One electron in Si₂H₂²⁹⁺, with neighbouring nuclei 0.5 bohr apart

Nuclei of charges 1, 14, 14 and 1 are fixed in that order on a line, 0.5 bohr apart. In atomic units and in the continuum, an electron has h = −∇²/2 − Σ Zₖ/rₖ. Bound its lowest level E.

Final and intermediate bounds are rounded outwards (lower ones down, upper ones up), with their coefficients rounded in the safe direction. Gaps come from the printed bounds.

1. The united atom. With kinetic shares 1/30, 7/15, 7/15, 1/30, h is an average of atoms of charge 30, so E ≥ −30²/2 = −450.

2. A ball around each nucleus. For any vector field F, −∇² ≥ div F − F². Take F outward, of size Z(1 − x²) with x = r/a, in disjoint balls of radius a, and zero outside. In a ball that leaves the potential −W, with W ≤ Z²(1 − x²)²/2 + 2Zx/a + Σ Zₖ/(dₖ − ax), summed over the other nuclei at distances dₖ. That sum is convex, so it lies below its chord. The resulting quartic is convex for x ≥ 0.6, and below that x² − x⁴/2 ≥ 0.82x². Outside the balls the attraction is harmonic, so it peaks on a surface, where it's below W. Hence E ≥ −max W.
Nuclei 1 and 4, a = 0.25: the chord runs from 14/0.5 + 14 + 1/1.5 ≤ 42.67 to 14/0.25 + 14/0.75 + 1/1.25 ≤ 75.47, so
W ≤ 43.17 + 40.8x − x² + x⁴/2 ≤ max(43.17 + 0.6·40.8 − 0.36·0.82, 83.47) ≤ 83.5.
Nuclei 2 and 3, a = 0.25: the chord runs from 15/0.5 + 1 = 31 to 15/0.25 + 1/0.75 ≤ 61.34, so
W ≤ 129 + 142.4x − 196x² + 98x⁴ ≤ max(129 + 142.4²/(4·160.72), 173.4) = 173.4.
So E ≥ −173.4.

3. A trial state. Put e^(−s) at nucleus 2, with s = 14r. Its kinetic energy is (1/2)·14², and its potential is 14·v(s), with v = 1/s − (1/s + 1)e^(−2s).
Charge 14 at the centre: v = 1.
Charge 15 at distance 0.5: s = 7 and v ≥ 0.14285.
Charge 1 at distance 1: s = 14 and v ≥ 0.071428.
So E ≤ (1/2)·14² − 14·(14 + 15·0.14285 + 0.071428) ≤ −128.9.

Result: −173.4 ≤ E ≤ −128.9. Relative to the trial state's total binding, 128.9, the gaps are 249% (united atom) and 34.5% (balls). The nuclei repel by 224/0.5 + 28 + 1/1.5 ≥ 476.6, so the total is at least 303.2, above the −98 of separated nuclei.

Second case. Nuclei of charges 1, 14, 14 and 1 are fixed in that order on a line, 2 bohr apart.

1. The united atom. As in the last case.

2. A ball around each nucleus.
Nuclei 1 and 4, a = 1: the chord runs from 14/2 + 14/4 + 1/6 ≤ 10.67 to 14 + 14/3 + 1/5 ≤ 18.87, so
W ≤ 11.17 + 10.2x − x² + x⁴/2 ≤ max(11.17 + 0.6·10.2 − 0.36·0.82, 20.87) ≤ 20.9.
Nuclei 2 and 3, a = 1: the chord runs from 15/2 + 1/4 = 7.75 to 15 + 1/3 ≤ 15.34, so
W ≤ 105.75 + 35.59x − 196x² + 98x⁴ ≤ max(105.75 + 35.59²/(4·160.72), 43.34) ≤ 107.8.
So E ≥ −107.8.

3. A trial state. Put e^(−s) at nucleus 2, with s = 14r. Its kinetic energy is (1/2)·14², and its potential is 14·v(s), with v = 1/s − (1/s + 1)e^(−2s).
Charge 14 at the centre: v = 1.
Charge 15 at distance 2: s = 28 and v ≥ 0.035714.
Charge 1 at distance 4: s = 56 and v ≥ 0.017857.
So E ≤ (1/2)·14² − 14·(14 + 15·0.035714 + 0.017857) ≤ −105.7.

Result: −107.8 ≤ E ≤ −105.7. Relative to the trial state's total binding, 105.7, the gaps are 326% (united atom) and 2.0% (balls). The nuclei repel by 224/2 + 28/4 + 1/6 ≥ 119.1, so the total is at least 11.3, above the −98 of separated nuclei.

Third case. Nuclei of charges 1, 14, 14 and 1 are fixed in that order on a line, 3 bohr apart.

1. The united atom. As in the last case.

2. A ball around each nucleus.
Nuclei 1 and 4, a = 1.5: the chord runs from 14/3 + 14/6 + 1/9 ≤ 7.112 to 14/1.5 + 14/4.5 + 1/7.5 ≤ 12.58, so
W ≤ 7.612 + 6.802x − x² + x⁴/2 ≤ max(7.612 + 0.6·6.802 − 0.36·0.82, 13.914) ≤ 14.0.
Nuclei 2 and 3, a = 1.5: the chord runs from 15/3 + 1/6 ≤ 5.167 to 15/1.5 + 1/4.5 ≤ 10.23, so
W ≤ 103.167 + 23.73x − 196x² + 98x⁴ ≤ max(103.167 + 23.73²/(4·160.72), 28.897) ≤ 104.1.
So E ≥ −104.1.

3. A trial state. Put e^(−s) at nucleus 2, with s = 14r. Its kinetic energy is (1/2)·14², and its potential is 14·v(s), with v = 1/s − (1/s + 1)e^(−2s).
Charge 14 at the centre: v = 1.
Charge 15 at distance 3: s = 42 and v ≥ 0.023809.
Charge 1 at distance 6: s = 84 and v ≥ 0.011904.
So E ≤ (1/2)·14² − 14·(14 + 15·0.023809 + 0.011904) ≤ −103.1.

Result: −104.1 ≤ E ≤ −103.1. Relative to the trial state's total binding, 103.1, the gaps are 336% (united atom) and 0.97% (balls). A Gaussian basis gives −103.2 (uncertified), 0.9 above the lower bound and 0.1 below the upper. The nuclei repel by 224/3 + 28/6 + 1/9 ≥ 79.4, so the total is at least −24.7, above the −98 of separated nuclei.